Ising sawtooth chain, with J₁, J₂, J₃, J₄ and h

Each cell of an infinite sawtooth chain has spins a and b, each ±1. A prime marks a spin of the previous cell, and a double prime one of the cell before that. The energy is the sum over cells of w = J₁aa′ + J₂(ab + ab′) + J₃bb′ + J₄bb″ − h(a + b). Bound the least energy per cell, E₀, over all sequences, for (J₁, J₂, J₃, J₄, h) = (4, 1, 4, 3, 4), (3, −5, 5, 4, 4) and (−2, 2, 3, 1, 1).

Write a cell (a, b) as U = ++, X = +−, Y = −+ or D = −−. A sequence is a walk v → v′ on 16 states, the last two cells, and w(x) is the cost of appending x. For any function u, u(v′) − u(v) telescopes, so E₀ ≥ min [w + u(v′) − u(v)] over all steps. Any cycle's mean cost is an upper bound, and the best u reaches the minimum mean cycle.

For (4, 1, 4, 3, 4), no step is cheaper than appending U to XD, so E₀ ≥ −4 − 4 − 3 − 8 = −19. Let fₖ(v) = min [w + fₖ₋₁(v′)], with f₀ = 0, be the least cost of k steps from v.

v | w(U) | w(X) | w(Y) | w(D) | f₁ | f₂ | f₃ | f₄ | f₅ | f₆
UU | 5 | −3 | 1 | −3 | −3 | −16 | −21 | −32 | −37 | −46
UX | −5 | 3 | −5 | 7 | −5 | −14 | −21 | −30 | −35 | −46
UY | −3 | −11 | 9 | 5 | −11 | −16 | −25 | −32 | −41 | −46
UD | −13 | −5 | 3 | 15 | −13 | −18 | −29 | −34 | −43 | −50
XU | −1 | 3 | −5 | 3 | −5 | −16 | −21 | −30 | −37 | −46
XX | −11 | 9 | −11 | 13 | −11 | −20 | −27 | −36 | −41 | −52
XY | −9 | −5 | 3 | 11 | −9 | −12 | −25 | −30 | −41 | −46
XD | −19 | 1 | −3 | 21 | −19 | −24 | −35 | −40 | −49 | −56
YU | 5 | −3 | 1 | −3 | −3 | −16 | −21 | −32 | −37 | −46
YX | −5 | 3 | −5 | 7 | −5 | −14 | −21 | −30 | −35 | −46
YY | −3 | −11 | 9 | 5 | −11 | −16 | −25 | −32 | −41 | −46
YD | −13 | −5 | 3 | 15 | −13 | −18 | −29 | −34 | −43 | −50
DU | −1 | 3 | −5 | 3 | −5 | −16 | −21 | −30 | −37 | −46
DX | −11 | 9 | −11 | 13 | −11 | −20 | −27 | −36 | −41 | −52
DY | −9 | −5 | 3 | 11 | −9 | −12 | −25 | −30 | −41 | −46
DD | −19 | 1 | −3 | 21 | −19 | −24 | −35 | −40 | −49 | −56

Cutting the walk into free pieces of k steps gives E₀ ≥ min fₖ/k = −19, −12, −35/3, −10, −49/5, −28/3. Karp's algorithm finds the cycle (UYXYUD), which gives E₀ ≤ −23/3, leaving gaps of 40%, 15%, 14%, 8.1%, 7.4%, 5.8%. Gaps are relative to the full range of the energy per cell, from the minimum to the maximum mean cycle, 86/3. Take u = min [fₖ + (23/3)k] over k = 0 to 6. Then no excess Δ = w + u(v′) − u(v) + 23/3 is negative:

v | u | Δ(U) | Δ(X) | Δ(Y) | Δ(D)
UU | −4/3 | 38/3 | 6 | 20/3 | 0
UX | 0 | 2 | 14/3 | 0 | 8/3
UY | −10/3 | 20/3 | 0 | 50/3 | 10
UD | −6 | 0 | 8/3 | 14 | 50/3
XU | −2/3 | 6 | 34/3 | 0 | 16/3
XX | −6 | 2 | 50/3 | 0 | 44/3
XY | −8/3 | 0 | 16/3 | 10 | 46/3
XD | −12 | 0 | 44/3 | 14 | 86/3
YU | −4/3 | 38/3 | 6 | 20/3 | 0
YX | 0 | 2 | 14/3 | 0 | 8/3
YY | −10/3 | 20/3 | 0 | 50/3 | 10
YD | −6 | 0 | 8/3 | 14 | 50/3
DU | −2/3 | 6 | 34/3 | 0 | 16/3
DX | −6 | 2 | 50/3 | 0 | 44/3
DY | −8/3 | 0 | 16/3 | 10 | 46/3
DD | −12 | 0 | 44/3 | 14 | 86/3

Δ vanishes along UD → DU → UY → YX → XY → YU → UD, which repeats (UYXYUD), so E₀ = (−3J₁ − J₃ − J₄ − h)/3 = −23/3. No other cycle ties. A cheapest fault, …(UYXYUD) UYXUYXYUD (UYXYUD)…, pays 2 on YX → XU. Now vary h ≥ 0 alone. As E₀ is concave, certificates at the crossings and limits (not shown) prove the whole table.

a ground state | E₀ | range
(UYXD) | −7 | 0 ≤ h ≤ 2
(UYXYUD) | (−19 − h)/3 | 2 ≤ h ≤ 6
(UYX) | (−13 − 2h)/3 | 6 ≤ h ≤ 10
(UUX) | (7 − 4h)/3 | 10 ≤ h ≤ 16
(U) | 13 − 2h | h ≥ 16

For (3, −5, 5, 4, 4), no step is cheaper than appending U to XY, so E₀ ≥ −3 − 10 + 5 − 4 − 8 = −20.

v | w(U) | w(X) | w(Y) | w(D) | f₁ | f₂ | f₃ | f₄
UU | −6 | −6 | 16 | −4 | −6 | −16 | −30 | −44
UX | −6 | 14 | −4 | −4 | −6 | −24 | −38 | −44
UY | −12 | −12 | 22 | 2 | −12 | −18 | −36 | −50
UD | −12 | 8 | 2 | 2 | −12 | −26 | −32 | −42
XU | −14 | 2 | 8 | 4 | −14 | −20 | −30 | −44
XX | −14 | 22 | −12 | 4 | −14 | −32 | −38 | −48
XY | −20 | −4 | 14 | 10 | −20 | −26 | −36 | −50
XD | −20 | 16 | −6 | 10 | −20 | −34 | −40 | −50
YU | −6 | −6 | 16 | −4 | −6 | −16 | −30 | −44
YX | −6 | 14 | −4 | −4 | −6 | −24 | −38 | −44
YY | −12 | −12 | 22 | 2 | −12 | −18 | −36 | −50
YD | −12 | 8 | 2 | 2 | −12 | −26 | −32 | −42
DU | −14 | 2 | 8 | 4 | −14 | −20 | −30 | −44
DX | −14 | 22 | −12 | 4 | −14 | −32 | −38 | −48
DY | −20 | −4 | 14 | 10 | −20 | −26 | −36 | −50
DD | −20 | 16 | −6 | 10 | −20 | −34 | −40 | −50

So E₀ ≥ min fₖ/k = −20, −17, −40/3, −25/2. Karp's algorithm finds the cycle (UUXD), which gives E₀ ≤ −11, leaving gaps of 27%, 18%, 7.1%, 4.5%. Gaps are relative to the full range, 33. Take u = min [fₖ + 11k] over k = 0 to 4. Then no excess Δ = w + u(v′) − u(v) + 11 is negative:

v | u | Δ(U) | Δ(X) | Δ(Y) | Δ(D)
UU | 0 | 5 | 0 | 21 | 3
UX | −5 | 7 | 20 | 3 | 0
UY | −6 | 5 | 0 | 33 | 15
UD | −4 | 0 | 13 | 8 | 5
XU | −3 | 0 | 11 | 16 | 14
XX | −10 | 4 | 33 | 0 | 13
XY | −9 | 0 | 11 | 28 | 26
XD | −12 | 0 | 29 | 8 | 21
YU | 0 | 5 | 0 | 21 | 3
YX | −5 | 7 | 20 | 3 | 0
YY | −6 | 5 | 0 | 33 | 15
YD | −4 | 0 | 13 | 8 | 5
DU | −3 | 0 | 11 | 16 | 14
DX | −10 | 4 | 33 | 0 | 13
DY | −9 | 0 | 11 | 28 | 26
DD | −12 | 0 | 29 | 8 | 21

Δ vanishes along XD → DU → UU → UX → XD, which repeats (UUXD), so E₀ = (2J₂ − 2J₄ − h)/2 = −11. No other cycle ties. A cheapest fault, …(UUXD) UUDUUXD (UUXD)…, pays 3 on UU → UD. Now vary J₂ alone.

a ground state | E₀ | range
(U) | 4 + 2J₂ | J₂ ≤ −10
(UUXD) | J₂ − 6 | −10 ≤ J₂ ≤ −2
(UUD) | (2J₂ − 20)/3 | −2 ≤ J₂ ≤ −1
(UYXYUD) | −22/3 | −1 ≤ J₂ ≤ 1
(UYX) | (−20 − 2J₂)/3 | 1 ≤ J₂ ≤ 2
(UYXX) | −6 − J₂ | 2 ≤ J₂ ≤ 18
(X) | 12 − 2J₂ | J₂ ≥ 18

For (−2, 2, 3, 1, 1), no step is cheaper than appending U to XX, so E₀ ≥ −2 − 3 − 1 − 2 = −8.

v | w(U) | w(X) | w(Y) | w(D) | f₁ | f₂ | f₃ | f₄
UU | 4 | −6 | 2 | 0 | −6 | −12 | −18 | −22
UX | −6 | −4 | 0 | 10 | −6 | −12 | −16 | −22
UY | 8 | −2 | −2 | −4 | −4 | −8 | −14 | −18
UD | −2 | 0 | −4 | 6 | −4 | −8 | −12 | −18
XU | 2 | −4 | 0 | 2 | −4 | −10 | −16 | −20
XX | −8 | −2 | −2 | 12 | −8 | −12 | −18 | −24
XY | 6 | 0 | −4 | −2 | −4 | −8 | −12 | −18
XD | −4 | 2 | −6 | 8 | −6 | −10 | −14 | −20
YU | 4 | −6 | 2 | 0 | −6 | −12 | −18 | −22
YX | −6 | −4 | 0 | 10 | −6 | −12 | −16 | −22
YY | 8 | −2 | −2 | −4 | −4 | −8 | −14 | −18
YD | −2 | 0 | −4 | 6 | −4 | −8 | −12 | −18
DU | 2 | −4 | 0 | 2 | −4 | −10 | −16 | −20
DX | −8 | −2 | −2 | 12 | −8 | −12 | −18 | −24
DY | 6 | 0 | −4 | −2 | −4 | −8 | −12 | −18
DD | −4 | 2 | −6 | 8 | −6 | −10 | −14 | −20

So E₀ ≥ min fₖ/k = −8, −6, −6, −6. Karp's algorithm finds the cycle (UXX), which gives E₀ ≤ −16/3, leaving gaps of 20%, 5.0%, 5.0%, 5.0%. Gaps are relative to the full range, 40/3. Take u = min [fₖ + (16/3)k] over k = 0 to 4. Then no excess Δ = w + u(v′) − u(v) + 16/3 is negative:

v | u | Δ(U) | Δ(X) | Δ(Y) | Δ(D)
UU | −2 | 28/3 | 0 | 28/3 | 22/3
UX | −4/3 | 2/3 | 0 | 20/3 | 16
UY | 0 | 34/3 | 2 | 10/3 | 4/3
UD | 0 | 10/3 | 8/3 | 4/3 | 32/3
XU | 0 | 16/3 | 0 | 16/3 | 22/3
XX | −8/3 | 0 | 10/3 | 6 | 58/3
XY | 0 | 28/3 | 4 | 4/3 | 10/3
XD | −2/3 | 2 | 16/3 | 0 | 40/3
YU | −2 | 28/3 | 0 | 28/3 | 22/3
YX | −4/3 | 2/3 | 0 | 20/3 | 16
YY | 0 | 34/3 | 2 | 10/3 | 4/3
YD | 0 | 10/3 | 8/3 | 4/3 | 32/3
DU | 0 | 16/3 | 0 | 16/3 | 22/3
DX | −8/3 | 0 | 10/3 | 6 | 58/3
DY | 0 | 28/3 | 4 | 4/3 | 10/3
DD | −2/3 | 2 | 16/3 | 0 | 40/3

Δ vanishes along XX → XU → UX → XX, which repeats (UXX), so E₀ = (3J₁ − 2J₂ − J₃ − J₄ − 2h)/3 = −16/3. No other cycle ties. A cheapest fault, …(UXX) UXUXX (UXX)…, pays 2/3 on UX → XU. Now vary h ≥ 0 alone.

a ground state | E₀ | range
(UXX) | (−14 − 2h)/3 | 0 ≤ h ≤ 2
(UX) | −4 − h | 2 ≤ h ≤ 6
(UUX) | (−6 − 4h)/3 | 6 ≤ h ≤ 12
(U) | 6 − 2h | h ≥ 12